Bottom of the lowest band, from local energies, in a rectangular lattice with plane group p2gg

A particle in the infinite continuum has H = −∇² + V, where

V = −0.6 C₁ + 0.4 C₂ − 0.6 C₃
C₁ = cos x cos y
C₂ = cos 2x
C₃ = sin x sin 2y

The coordinates are the phases bᵢ·r of the cell's reciprocal basis, so ∇² = ∂x² + 2∂y², with energies in units of ħ²b₁²/2m. Reciprocal vectors G = (h, j) have integer entries, and |G|² = h² + 2j². Bound the least energy E₀, which is measured from V's mean.

Bounds are rounded outwards (lower ones down, upper ones up). Percentages come from the printed numbers.

Term by term V ≥ −(0.6×1 + 0.4×1 + 0.6×1) = −1.6, and subdividing the cell proves V ≥ v = −1.05. To improve on E₀ ≥ −1.05, write H = (∇ + ∇S)†·(∇ + ∇S) + ε, with S real and periodic. Here ε = V + ∇²S − |∇S|² is the local energy of exp(−S). The first term is nonnegative and annihilates exp(−S), so min ε ≤ E₀ ≤ max ε (Barta).

Build S from C₁, C₂ and C₃. Each symmetrized wave C below has −∇²C = tC, so its coefficient in ∇Cᵢ·∇Cⱼ is that in CᵢCⱼ times (tᵢ + tⱼ − t)/2.

wave | t | size at most
C₁ | 3 | 1
C₂ | 4 | 1
C₃ | 9 | 1
C₄ = sin 2x sin y | 6 | 1
C₅ = cos 2y | 8 | 1
C₆ = cos 3x cos y | 11 | 1
C₇ = cos 2x cos 2y | 12 | 1
C₈ = cos 4x | 16 | 1
C₉ = sin 3x sin 2y | 17 | 1
C₁₀ = sin 2x sin 3y | 22 | 1
C₁₁ = cos 4y | 32 | 1
C₁₂ = cos 2x cos 4y | 36 | 1

C₁² = 1/4 + (1/4) C₂ + (1/4) C₅ + (1/4) C₇, so |∇C₁|² = 3/4 + (1/4) C₂ − (1/4) C₅ − (3/4) C₇
C₁C₂ = (1/2) C₁ + (1/2) C₆, so ∇C₁·∇C₂ = C₁ − C₆
C₁C₃ = (1/4) C₄ + (1/4) C₁₀, so ∇C₁·∇C₃ = (3/4) C₄ − (5/4) C₁₀
C₂² = 1/2 + (1/2) C₈, so |∇C₂|² = 2 − 2 C₈
C₂C₃ = −(1/2) C₃ + (1/2) C₉, so ∇C₂·∇C₃ = −C₃ − C₉
C₃² = 1/4 − (1/4) C₂ − (1/4) C₁₁ + (1/4) C₁₂, so |∇C₃|² = 9/4 − (7/4) C₂ + (7/4) C₁₁ − (9/4) C₁₂

For S = s₁C₁ + s₂C₂ + s₃C₃, ε has mean −0.75 s₁² − 2 s₂² − 2.25 s₃², and its terms include C₁ times −0.6 − 3 s₁ − 2 s₁s₂, C₂ times 0.4 − 4 s₂ − 0.25 s₁² + 1.75 s₃² and C₃ times −0.6 − 9 s₃ + 2 s₂s₃.

The coefficients −0.2, 0.1 and −1/15 would make ∇²S cancel V. Tuned for a term-by-term estimate, S = −0.19 C₁ + 0.1 C₂ − 0.068 C₃ gives
ε = −0.057479 + 0.008 C₁ − 0.000933 C₂ − 0.0016 C₃ − 0.01938 C₄ + 0.009025 C₅ − 0.038 C₆ + 0.027075 C₇ + 0.02 C₈ − 0.0136 C₉ + 0.0323 C₁₀ − 0.008092 C₁₁ + 0.010404 C₁₂.
The waves add up to at most 0.18841 in size, so E₀ ≥ −0.2459.

Tuned for the true minimum, S = −0.16 C₁ + 0.09 C₂ − 0.068 C₃ gives
ε = −0.045804 − 0.0912 C₁ + 0.041692 C₂ − 0.00024 C₃ − 0.01632 C₄ + 0.0064 C₅ − 0.0288 C₆ + 0.0192 C₇ + 0.0162 C₈ − 0.01224 C₉ + 0.0272 C₁₀ − 0.008092 C₁₁ + 0.010404 C₁₂.
Subdivision proves −0.1267 ≤ ε ≤ 0.161 everywhere.

Since min ε is concave in S, it can be maximized numerically, and then proved by subdivision. The listed waves join S in order of their terms' sizes in the last ε above. The shortfall is measured from the upper end of −0.0561853 ≤ E₀ ≤ −0.0561852, which Ritz's method and a Schur complement give in 441 fully symmetric functions (the ground state is positive, so it has that symmetry).

waves in S | rounded coefficients of C₁, C₂, C₃ | E₀ ≥ | relative shortfall | time
C₁, C₂ and C₃ | −0.15, 0.090, −0.068 | −0.1255 | 123% | 16 ms
+ C₆, C₁₀ | −0.18, 0.096, −0.069 | −0.0954 | 70% | 38 ms
+ C₄, C₇, C₈ | −0.18, 0.098, −0.068 | −0.0758 | 35% | 48 ms
+ C₅, C₉, C₁₁, C₁₂ | −0.18, 0.099, −0.068 | −0.0596 | 6.1% | 86 ms
+ 12 more from the previous row's ε | −0.19, 0.099, −0.068 | −0.05658 | 0.70% | 0.2 s
+ 24 more from the previous row's ε | −0.19, 0.099, −0.068 | −0.056200 | 0.026% | 0.6 s

Add one wave to C₁, C₂ and C₃ and optimize again, for six of the nine others. C₄ with a rounded coefficient of −0.0044 gives E₀ ≥ −0.1038 (removing 31% of the shortfall), C₈ with 0.0014 gives −0.1082 (25%) and C₁₀ with 0.0013 gives −0.1012 (35%). C₆, C₇ and C₉ each remove little or nothing.

Second-order perturbation theory gives −0.6²×(1/4)/3 − 0.4²×(1/2)/4 − 0.6²×(1/4)/9 ≈ −0.06000, which is provably too low, by about 6.8% of |E₀|.